Electron capture from hydrogen (n = 2) into Al¹²⁺ (n = 17)

An electron in ℝ³ has H = −½Δ − 13/r_A − 1/r_B in atomic units, with A and B fixed R apart. In ξ = (r_A+r_B)/R and η = (r_B−r_A)/R, the level 17uσ of AlH¹³⁺ has axial angular momentum m = 0, one node in ξ and 15 nodes in η, and 18vσ has one more in η (the names are those of the united atom). How close do their energies E come for 55 ≤ R ≤ 80?

Bounds are rounded outwards (lower ones down, upper ones up). Percentages and the tables' bounds on the gap come from the printed numbers.

A's n = 17 parabolic state with n₁ = 1, n₂ = 15 has E ≈ −0.2924 − 1/R − 357/(13R²) − 759.3/R³, and B's n = 2 state with n₂ = 0 has E ≈ −1/8 − 13/R + 39/R² − 78/R³. To order 1/R these uncertified curves meet at 12/(387/2312) = 71.7, and with all their terms at 64.6. Their combinations have 15 + 0 = 15 or 16 nodes in η.

With E = −2p²/R², 2r_Ar_B(H−E) is the sum of X = −∂(ξ²−1)∂ + p²(ξ²−1) − 14Rξ on ξ > 1 and Y = −∂(1−η²)∂ + p²(1−η²) − 12Rη on |η| < 1. Both levels use X's second eigenvalue α, with Y's 16th or 17th β. Those never coincide, so 17uσ and 18vσ can't cross. As α + β grows with p and vanishes at a level, the level is above a trial energy exactly when α + β > 0 there. On Laguerre and Legendre series, X and Y are diagonal plus a sum of squares. Dropping the squares beyond a cut gives exact floors under α and β, and zeroing the coefficients beyond it gives ceilings.
At R = 63.852 and p = 25.541, 17uσ has α ≤ −797.211 and β ≤ 797.203, so α + β ≤ −0.008, and 18vσ has α ≥ −797.212 and β ≥ 797.232, so α + β ≥ 0.02. In Y, 652.3(1−η²) − 766.2η crests at η = −0.59 with the value 877.3, 80.1 above 17uσ's β ≈ 797.2, so the electron has to tunnel from B to A.

At 63.852, cuts at N Laguerre and L Legendre terms give:
N | L | 17uσ | 18vσ | apart by at least | time
4 | 35 | [−0.512, −0.319] | [−0.443, −0.299] | overlap | 60 ms
5 | 38 | [−0.361, −0.319] | [−0.330, −0.312] | overlap | 60 ms
5 | 41 | [−0.3239, −0.3199] | [−0.3206, −0.3186] | overlap | 60 ms
5 | 45 | [−0.32054, −0.31999] | [−0.32021, −0.31996] | overlap | 70 ms
6 | 49 | [−0.3200208, −0.3200139] | [−0.3199907, −0.3199845] | 0.0000232 | 80 ms
7 | 49 | [−0.3200146, −0.3200142] | [−0.3199851, −0.3199848] | 0.0000291 | 70 ms

From 55 to 80 the two trade places. The last column has each one's probability (uncertified) of being on B's side of the crest in Y's potential.
R | 17uσ | 18vσ | gap ≤ | on B
55 | [−0.351, −0.350] | [−0.330, −0.329] | 0.022 | >0.99, 0.01
63.82 | [−0.320097, −0.320096] | [−0.320022, −0.320021] | 7.6×10⁻⁵ | 0.96, 0.04
63.84 | [−0.320042, −0.320041] | [−0.320003, −0.320002] | 4.0×10⁻⁵ | 0.83, 0.17
63.852 | [−0.32001432, −0.32001431] | [−0.31998489, −0.31998488] | 2.95×10⁻⁵ | 0.49, 0.51
63.86 | [−0.320002, −0.320001] | [−0.319968, −0.319967] | 3.5×10⁻⁵ | 0.24, 0.76
63.88 | [−0.319982, −0.319981] | [−0.319914, −0.319913] | 6.9×10⁻⁵ | 0.05, 0.95
80 | [−0.312, −0.311] | [−0.282, −0.281] | 0.031 | <0.01, >0.99

A table says nothing between its rows, but the product RE falls as R grows, by the virial theorem. So on a stretch [x, y] the gap is at least (y × 18vσ's floor at y − x × 17uσ's ceiling at x)/y. For instance,
on [73.3, 80], (73.3×0.314 − 80×0.282)/80 ≥ 0.00570;
on [69.5, 73.3], (69.5×0.316 − 73.3×0.296)/73.3 ≥ 0.00361;
on [67.2, 69.5], (67.2×0.317 − 69.5×0.305)/69.5 ≥ 0.00150;
on [63.8525, 63.8548], (63.8525×0.320013 − 63.8548×0.31998)/63.8548 ≥ 2.14×10⁻⁵;
on [63.8502, 63.8525], (63.8502×0.3200177 − 63.8525×0.319984)/63.8525 ≥ 2.21×10⁻⁵;
on [63.8477, 63.8502], (63.8477×0.3200229 − 63.8502×0.3199882)/63.8502 ≥ 2.21×10⁻⁵;
on [56.6, 59.8], (56.6×0.344 − 59.8×0.3236)/59.8 ≥ 0.00199;
on [55, 56.6], (55×0.35 − 56.6×0.328)/56.6 ≥ 0.0121.
36 stretches prove a gap of at least 2.00×10⁻⁵, 51 stretches (4.7 s) prove 2.70×10⁻⁵, and 92 stretches (8.2 s) prove 2.90×10⁻⁵. So the least gap is in [2.90×10⁻⁵, 2.95×10⁻⁵], which fixes it to 1.7%; its top end is 0.024% of hydrogen's n = 2 binding energy.

The slopes of the two series differ by 12/R² − 133/R³ − 2044/R⁴ = 0.00231 at R = 63.9. With that, Landau–Zener theory (no bound) gives even odds of capture in one passage at the radial speed π(2.95×10⁻⁵)²/(2 ln 2 × 0.00231) = 8.5×10⁻⁷.